Uncertainty principles compared for a quadratic-plus-quartic potential in three dimensions

(a) A particle in three dimensions has H = −∇² + V with V = r⁴/4 − r²/2 (ħ²/2m = 1). E₀ is its lowest energy with angular momentum ℓ = 1. Find which inequalities for the kinetic energy T bound E₀, and how well.
(b) As in (a), with V = 2r⁴ − r²/2.
(c) As in (a), with V = 4r⁴ − r²/2.

Bounds are rounded outwards (lower ones down, upper ones up). Gaps and percentages come from the rounded numbers as printed.

(a) Writing ψ = rYf(r), with Y a spherical harmonic, makes f a radial function in 5 dimensions, with ∇²f = f″ + 4f′/r and weight r⁴.

The radial field r^q has divergence (q + 4)r^(q − 1), so Cauchy–Schwarz gives 4T⟨r^(2q)⟩ ≥ (q + 4)²⟨r^(q − 1)⟩². The power means ⟨r^k⟩^(1/k) grow with k.

Hardy, q = −1. T ≥ (9/4)⟨1/r²⟩, so H ≥ U = r⁴/4 − r²/2 + 9/(4r²), and
  r²(U − 28/25) = r⁶/4 − r⁴/2 − 28r²/25 + 9/4 = (r² − 2)²(r²/4 + 7/50) + (9/25)(r² − 13/6)² ≥ 0
gives E₀ ≥ 28/25 = 1.12.

Coulomb, q = 0. With s = 1/⟨1/r⟩, T ≥ 4/s². But ⟨r²⟩ ≥ s² points the wrong way for −r²/2, so the minimum of s⁴/4 − s²/2 + 4/s², about 1.907, is not shown to be a bound.

Heisenberg, q = 1. With s = √⟨r²⟩, T ≥ 25/(4s²), while ⟨r⁴⟩ ≥ s⁴ and ⟨r²⟩ = s². So ⟨H⟩ ≥ F = s⁴/4 − s²/2 + 25/(4s²), and
  s²(F − 11/4) = s⁶/4 − s⁴/2 − 11s²/4 + 25/4 = (1/4)s²(s² − 3)² + (s² − 5/2)² ≥ 0
gives E₀ ≥ 11/4 = 2.75.

Upper bound. The mean energy of any trial state is at least E₀. The state f = e^(−ar²/2) has ⟨rⁿ⁺²⟩/⟨rⁿ⟩ = (n + 5)/(2a), and kinetic energy 5a/2. So ⟨H⟩ = 5a/2 + 35/(16a²) − 5/(4a), which has a minimum near a = 1.07, and a = 1 gives E₀ ≤ 5/2 + 35/16 − 5/4 = 55/16 < 3.438.

A more flexible state does better. Take f = (1 + r²/2)φ with φ = e^(−3r²/4), so that f′/φ = −3r³/4 − r/2. Averaging over the normalized φ², ⟨rⁿ⁺²⟩/⟨rⁿ⟩ = (n + 5)/3, so ⟨r²⟩ = 5/3, ⟨r⁴⟩ = 35/9, ⟨r⁶⟩ = 35/3 and ⟨r⁸⟩ = 385/9. Then
  norm = ⟨r⁴/4 + r² + 1⟩ = 35/36 + 5/3 + 1 = 131/36
  kinetic = ⟨9r⁶/16 + 3r⁴/4 + r²/4⟩ = 105/16 + 35/12 + 5/12 = 475/48
  potential = ⟨r⁸/16 + r⁶/8 − r⁴/4 − r²/2⟩ = 385/144 + 35/24 − 35/36 − 5/6 = 335/144
and E₀ ≤ (475/48 + 335/144)/(131/36) = 440/131 < 3.359.

So 2.750 ≤ E₀ ≤ 3.359, a gap of 17% of the height above the bottom of the well (3.60). Numerically (uncertified) E₀ ≈ 3.3472. On the same scale the lower bounds 1.120 and 2.750 miss it by 62% and 17%, and the upper bounds 3.438 and 3.359 by 2.5% and 0.33%.

(b) Hardy, q = −1. T ≥ (9/4)⟨1/r²⟩, so H ≥ U = 2r⁴ − r²/2 + 9/(4r²), and
  r²(U − 18/5) = 2r⁶ − r⁴/2 − 18r²/5 + 9/4 = 2r²(r² − 1)² + (7/2)(r² − 4/5)² + 1/100 ≥ 0
gives E₀ ≥ 18/5 = 3.6.

Coulomb, q = 0. With s = 1/⟨1/r⟩, T ≥ 4/s². But ⟨r²⟩ ≥ s² points the wrong way for −r²/2, so the minimum of 2s⁴ − s²/2 + 4/s², about 5.489, is not shown to be a bound.

Heisenberg, q = 1. With s = √⟨r²⟩, T ≥ 25/(4s²), while ⟨r⁴⟩ ≥ s⁴ and ⟨r²⟩ = s². So ⟨H⟩ ≥ F = 2s⁴ − s²/2 + 25/(4s²), and
  s²(F − 186/25) = 2s⁶ − s⁴/2 − 186s²/25 + 25/4 = (s² − 6/5)²(2s² + 43/10) + 29/500 ≥ 0
gives E₀ ≥ 186/25 = 7.44.

Upper bound. The state f = e^(−ar²/2) has ⟨rⁿ⁺²⟩/⟨rⁿ⟩ = (n + 5)/(2a), and kinetic energy 5a/2. So ⟨H⟩ = 5a/2 + 35/(2a²) − 5/(4a), which has a minimum near a = 2.34, and a = 5/2 gives E₀ ≤ 25/4 + 14/5 − 1/2 = 171/20 = 8.55.

A more flexible state does better. Take f = (1 + 2r²/3)φ with φ = e^(−3r²/2), so that f′/φ = −2r³ − 5r/3. Averaging over the normalized φ², ⟨rⁿ⁺²⟩/⟨rⁿ⟩ = (n + 5)/6, so ⟨r²⟩ = 5/6, ⟨r⁴⟩ = 35/36, ⟨r⁶⟩ = 35/24 and ⟨r⁸⟩ = 385/144. Then
  norm = ⟨4r⁴/9 + 4r²/3 + 1⟩ = 35/81 + 10/9 + 1 = 206/81
  kinetic = ⟨4r⁶ + 20r⁴/3 + 25r²/9⟩ = 35/6 + 175/27 + 125/54 = 395/27
  potential = ⟨8r⁸/9 + 22r⁶/9 + 4r⁴/3 − r²/2⟩ = 385/162 + 385/108 + 35/27 − 5/12 = 1105/162
and E₀ ≤ (395/27 + 1105/162)/(206/81) = 3475/412 < 8.435.

So 7.440 ≤ E₀ ≤ 8.435, a gap of 12% of the height above the bottom of the well (8.45). Numerically (uncertified) E₀ ≈ 8.4185. On the same scale the lower bounds 3.600 and 7.440 miss it by 57% and 12%, and the upper bounds 8.550 and 8.435 by 1.6% and 0.20%.

(c) Hardy, q = −1. T ≥ (9/4)⟨1/r²⟩, so H ≥ U = 4r⁴ − r²/2 + 9/(4r²), and
  r²(U − 24/5) = 4r⁶ − r⁴/2 − 24r²/5 + 9/4 = (r² − 2/3)²(4r² + 943/210) + (12/35)(r² − 31/36)² ≥ 0
gives E₀ ≥ 24/5 = 4.8.

Coulomb, q = 0. With s = 1/⟨1/r⟩, T ≥ 4/s². But ⟨r²⟩ ≥ s² points the wrong way for −r²/2, so the minimum of 4s⁴ − s²/2 + 4/s², about 7.157, is not shown to be a bound.

Heisenberg, q = 1. With s = √⟨r²⟩, T ≥ 25/(4s²), while ⟨r⁴⟩ ≥ s⁴ and ⟨r²⟩ = s². So ⟨H⟩ ≥ F = 4s⁴ − s²/2 + 25/(4s²), and
  s²(F − 29/3) = 4s⁶ − s⁴/2 − 29s²/3 + 25/4 = (s² − 1)²(4s² + 13/6) + (16/3)(s² − 7/8)² ≥ 0
gives E₀ ≥ 29/3 > 9.666.

Upper bound. The state f = e^(−ar²/2) has ⟨rⁿ⁺²⟩/⟨rⁿ⟩ = (n + 5)/(2a), and kinetic energy 5a/2. So ⟨H⟩ = 5a/2 + 35/a² − 5/(4a), which has a minimum near a = 2.98, and a = 3 gives E₀ ≤ 15/2 + 35/9 − 5/12 = 395/36 < 10.973.

A more flexible state does better. Take f = (1 + 4r²/3)φ with φ = e^(−2r²), so that f′/φ = −16r³/3 − 4r/3. Averaging over the normalized φ², ⟨rⁿ⁺²⟩/⟨rⁿ⟩ = (n + 5)/8, so ⟨r²⟩ = 5/8, ⟨r⁴⟩ = 35/64, ⟨r⁶⟩ = 315/512 and ⟨r⁸⟩ = 3465/4096. Then
  norm = ⟨16r⁴/9 + 8r²/3 + 1⟩ = 35/36 + 5/3 + 1 = 131/36
  kinetic = ⟨256r⁶/9 + 128r⁴/9 + 16r²/9⟩ = 35/2 + 70/9 + 10/9 = 475/18
  potential = ⟨64r⁸/9 + 88r⁶/9 + 8r⁴/3 − r²/2⟩ = 385/64 + 385/64 + 35/24 − 5/16 = 1265/96
and E₀ ≤ (475/18 + 1265/96)/(131/36) = 11395/1048 < 10.874.

So 9.666 ≤ E₀ ≤ 10.874, a gap of 11% of the height above the bottom of the well (10.9). Numerically (uncertified) E₀ ≈ 10.8598. On the same scale the lower bounds 4.800 and 9.666 miss it by 56% and 11%, and the upper bounds 10.973 and 10.874 by 1.0% and 0.13%.